The first gap of a non-separable two-dimensional optical lattice, without searching the zone

An atom in the infinite continuum has H = −(∂x² + 0.75∂y²) + V, of period 2π in each coordinate, with

V = −0.6 C₁ − 0.4 C₂ − 0.1 C₃
C₁ = cos x
C₂ = cos y
C₃ = cos x cos y

All quantities are dimensionless, and Eₙ(k) is the nth Bloch level. Bound Δ = min E₂(k) − max E₁(k).

Bounds are rounded outwards (lower ones down, upper ones up). Percentages and bounds on Δ come from the printed numbers.

First compare with separable potentials. For factors in [−1, 1], a product falls short of 1 by at most the sum of their shortfalls, and is at most the mean of their squares. Both bounds are exact at the origin:

−1 + cos x + cos y ≤ C₃ ≤ 1/2 + (1/4) cos 2x + (1/4) cos 2y
V ≥ V₋ = −0.05 − 0.6 cos x − 0.025 cos 2x − 0.4 cos y − 0.025 cos 2y
V ≤ V₊ = 0.1 − 0.7 cos x − 0.5 cos y

Their bands are sums of one-dimensional bands, whose edges are periodic or antiperiodic levels. Leaving out the constants:

axis | V₋: band 1 starts above | V₋: band 2 starts above | V₊: band 1 ends below
x | −0.161 | 0.502 | −0.151
y | −0.099 | 0.360 | −0.097

So E₁ ≤ 0.1 − 0.151 − 0.097 = −0.148 and, exciting along y, E₂ ≥ −0.05 − 0.161 + 0.36 = 0.149. That proves Δ ≥ 0.297.

Next put walls at x, y = ±π. Every Bloch state is allowed by free (Neumann) walls, and every state within hard (Dirichlet) walls obeys any Bloch condition. So at all k, E₂ is at least the second free level N₂, and E₁ at most the first hard level D₁. The box's states separate by parity. Term by term, V ≥ v = −(0.6×1 + 0.4×1 + 0.1×1) = −1.1.

The factor cosⁿ(x/2) vanishes on the walls, and has ⟨−∂x²⟩ = n²/(8n − 4) and ⟨cos hx⟩ = n!²/[(n − h)!(n + h)!]. The product with n = 2 and 2 has kinetic energy 1/3 + 1/4, and ⟨C₁⟩ = 2/3, ⟨C₂⟩ = 2/3 and ⟨C₃⟩ = 4/9. So D₁ ≤ −0.127.

N₂ is the least of the second all-even free level and the other parities' lowest ones. To see how one is bounded, take the lowest that is odd only in y.

function | kinetic energy t | mean square
f₁ = sin(y/2) | 0.1875 | 1/2
f₂ = cos x sin(y/2) | 1.1875 | 1/4
f₃ = sin(3y/2) | 1.6875 | 1/2
f₄ = cos x sin(3y/2) | 2.6875 | 1/4
f₅ = cos 2x sin(y/2) | 4.1875 | 1/4
f₆ = cos 2x sin(3y/2) | 5.6875 | 1/4

C₁f₁ = f₂
C₂f₁ = −(1/2) f₁ + (1/2) f₃
C₃f₁ = −(1/2) f₂ + (1/2) f₄
Vf₁ = 0.2 f₁ − 0.55 f₂ − 0.2 f₃ − 0.05 f₄
C₁f₂ = (1/2) f₁ + (1/2) f₅
C₂f₂ = −(1/2) f₂ + (1/2) f₄
C₃f₂ = −(1/4) f₁ + (1/4) f₃ − (1/4) f₅ + (1/4) f₆
Vf₂ = −0.275 f₁ + 0.2 f₂ − 0.025 f₃ − 0.2 f₄ − 0.275 f₅ − 0.025 f₆

Orthogonal to f₁ and f₂, H ≥ t + v ≥ 1.6875 − 1.1 = 0.5875. So E = 0.15 is a lower bound if the Schur complement of H − E on f₁ and f₂ is nonnegative. Each other function lowers that by at most the product of its couplings over t + v − E, which leaves 1/2 × [[a, b], [b, c]], with
a = 0.2375 − 0.04/0.4375 − 0.00125/1.4375 ≥ 0.145
c = 0.61875 − 0.000625/0.4375 − 0.02/1.4375 − 0.0378125/2.9375 − 0.0003125/4.4375 ≥ 0.59
|b| = |−0.275 − 0.005/0.4375 − 0.005/1.4375| ≤ 0.29
As a > 0 and ac ≥ b², this level is at least 0.15. That is above the 0.149 from V₋.

In large bases of sines and cosines, Ritz's method and a Schur complement, with V ≥ −1.1 on the omitted functions, give:

walls | first function | its energy | lowest level | second level
free | 1 | 0 | [−0.277, −0.276] | [0.683, 0.684]
free | sin(y/2) | 0.3875 | [0.21371, 0.21372] | –
free | sin(x/2) | 0.55 | [0.414, 0.415] | –
free | sin(x/2) sin(y/2) | 0.9125 | [0.843, 0.844] | –
hard | cos(x/2) cos(y/2) | −0.0875 | [−0.16305, −0.16304] | –

So N₂ ≥ 0.21371, from the sin(y/2) level, D₁ ≤ −0.16304, and Δ ≥ 0.37675. Conversely, E₂ ≤ 0.21372 at k = (0, 1/2) and E₁ ≥ −0.16305 at (1/2, 1/2), so Δ ≤ 0.37677. Reflected in the walls, a box's states are Bloch states, and here the walls lose nothing within the precision. Smaller bases, with at least one function for each level, fall short of that upper bound on Δ as follows.

kinetic energy up to | free functions | N₂ ≥ | D₁ ≤ | Δ ≥ | relative shortfall | time
1 | 7 | −0.20 | −0.08 | −0.12 | 132% | 20 ms
2.5 | 13 | 0.204 | −0.160 | 0.364 | 3.4% | 39 ms
5 | 24 | 0.21364 | −0.16270 | 0.37634 | 0.11% | 20 ms
10 | 44 | 0.21371 | −0.16304 | 0.37675 | 0.0053% | 8 ms

Moving one pair of walls to 0 and 2π gives N₂ ≥ −0.214 and D₁ ≤ 0.481 for x; N₂ ≥ −0.225 and D₁ ≤ 0.289 for y. Each of these fails to separate the bands.